A particle in a polyiamond of 19 triangles

·· ·· ·· ▲A ·· ·· ·· ··
·· ▼B ▲C ▼D ▲E ▼F ▲G ··
·· ▲H ▼I ▲J ▼K ▲L ▼M ▲N
▲O ▼P ▲Q ▼R ·· ▼S ·· ··

These equilateral triangles of side 1 are joined along their common edges. Bound the lowest eigenvalue λ₁ of the continuum −∇² with hard walls. Where is the particle?

Bounds are rounded outwards (lower ones down, upper ones up), and the tabulated levels μ are rounded down. Gaps come from the printed bounds.

The area is 19√3/4, so Faber–Krahn gives λ₁ ≥ 2.208. Along the three lattice directions, chord lengths ℓ are at most (4, 4, 3) in I; (4, 3, 3) in C, D, J and K; (3, 3, 3) in E. Each chord costs at least π²/ℓ², |∇ψ|² is 2/3 of the three squared derivatives' sum, and no triangle, listed or not, has a smaller Σ1/ℓ² than the first, so λ₁ ≥ (2π²/3)(1/16 + 1/16 + 1/9) ≥ 1.553.

Crouzeix–Raviart functions are linear on each triangle and match only at edge midpoints. Their lowest level μ obeys μu = 16u − 4s, where s sums u over the other edges of an edge's two triangles. By Collatz–Wielandt, the largest s/u for any positive u on the 21 inner edges bounds μ from below:

edge | u | s | s/u ≤
AD | 44 | 70 + 77 = 147 | 3.341
BC | 43 | 70 + 73 = 143 | 3.326
CD | 70 | 44 + 43 + 73 + 77 = 237 | 3.386
CI | 73 | 43 + 70 + 53 + 81 = 247 | 3.384
DE | 77 | 44 + 70 + 57 + 90 = 261 | 3.390
EF | 57 | 77 + 90 + 26 = 193 | 3.386
EK | 90 | 77 + 57 + 91 + 80 = 305 | 3.389
FG | 26 | 57 + 30 = 87 | 3.347
GM | 30 | 26 + 51 + 24 = 101 | 3.367
HI | 53 | 73 + 25 + 81 = 179 | 3.378
HP | 25 | 53 + 13 + 18 = 84 | 3.360
IJ | 81 | 73 + 53 + 91 + 58 = 275 | 3.396
JK | 91 | 90 + 81 + 58 + 80 = 309 | 3.396
JR | 58 | 81 + 91 + 23 = 195 | 3.363
KL | 80 | 90 + 91 + 51 + 39 = 271 | 3.388
LM | 51 | 30 + 80 + 39 + 24 = 173 | 3.393
LS | 39 | 80 + 51 = 131 | 3.359
MN | 24 | 30 + 51 = 81 | 3.375
OP | 13 | 25 + 18 = 43 | 3.308
PQ | 18 | 25 + 13 + 23 = 61 | 3.389
QR | 23 | 58 + 18 = 76 | 3.305

So μ ≥ 16 − 4×309/91 = 220/91, from JK. Liu's bound 1/λ₁ ≤ 1/μ + (0.1893h)² allows for what such functions miss on triangles of side h. With h = 1 it gives λ₁ ≥ 2.224. From above, take a continuous piecewise linear ψ with these values on the lattice with h = 1/2, where dots lie on the wall:

                 ·
               ·   ·
     ·   ·   ·   6   ·   ·   ·
       ·   6  13  14  11   7   ·
         ·  14  20  19  14   7   ·
       ·  11  18  17  13   9   3   ·
     ·   7  12  11   ·   5   ·   ·   ·
   ·   3   6   6   ·   ·   ·
 ·   ·   ·   ·   ·       ·

With Σψ² = 3222 and Σψψ′ = 7659 over neighbouring pairs, λ₁ ≤ 32(9666 − 7659)/(9666 + 7659) ≤ 3.708. On finer meshes, the same two methods give:

h | edges | μ | lower | upper | gap/upper | time
1/2 | 99 | 2.9538 | 2.877 | 3.699 | 22% | 9 ms
1/4 | 426 | 3.135 | 3.113 | 3.392 | 8.2% | 20 ms
1/8 | 1764 | 3.204 | 3.198 | 3.299 | 3.1% | 40 ms
1/16 | 7176 | 3.230 | 3.228 | 3.267 | 1.2% | 0.4 s (also bounding λ₂ to λ₅)

Given λ₂ ≥ 5.86 from the last mesh, Lehmann–Goerisch with 1925 quartic functions narrows this to 3.24730 ≤ λ₁ ≤ 3.24749.

From the largest down, the probabilities in the best trial state, and in brackets those of the Crouzeix–Raviart eigenvector at h = 1 (both uncertified), are K 17.6% (17.4%), J 15.1% (13.7%), E 14.4% (13.1%), I 12.7% (11.0%), D 8.3% (9.5%), C 8.0% (8.9%), L 6.0% (8.0%), F 3.1% (2.9%), M 3.1% (3.1%), R 2.7% (2.9%), H 2.6% (2.5%), G 2.1% (1.2%) and the other seven together 4.3% (5.8%).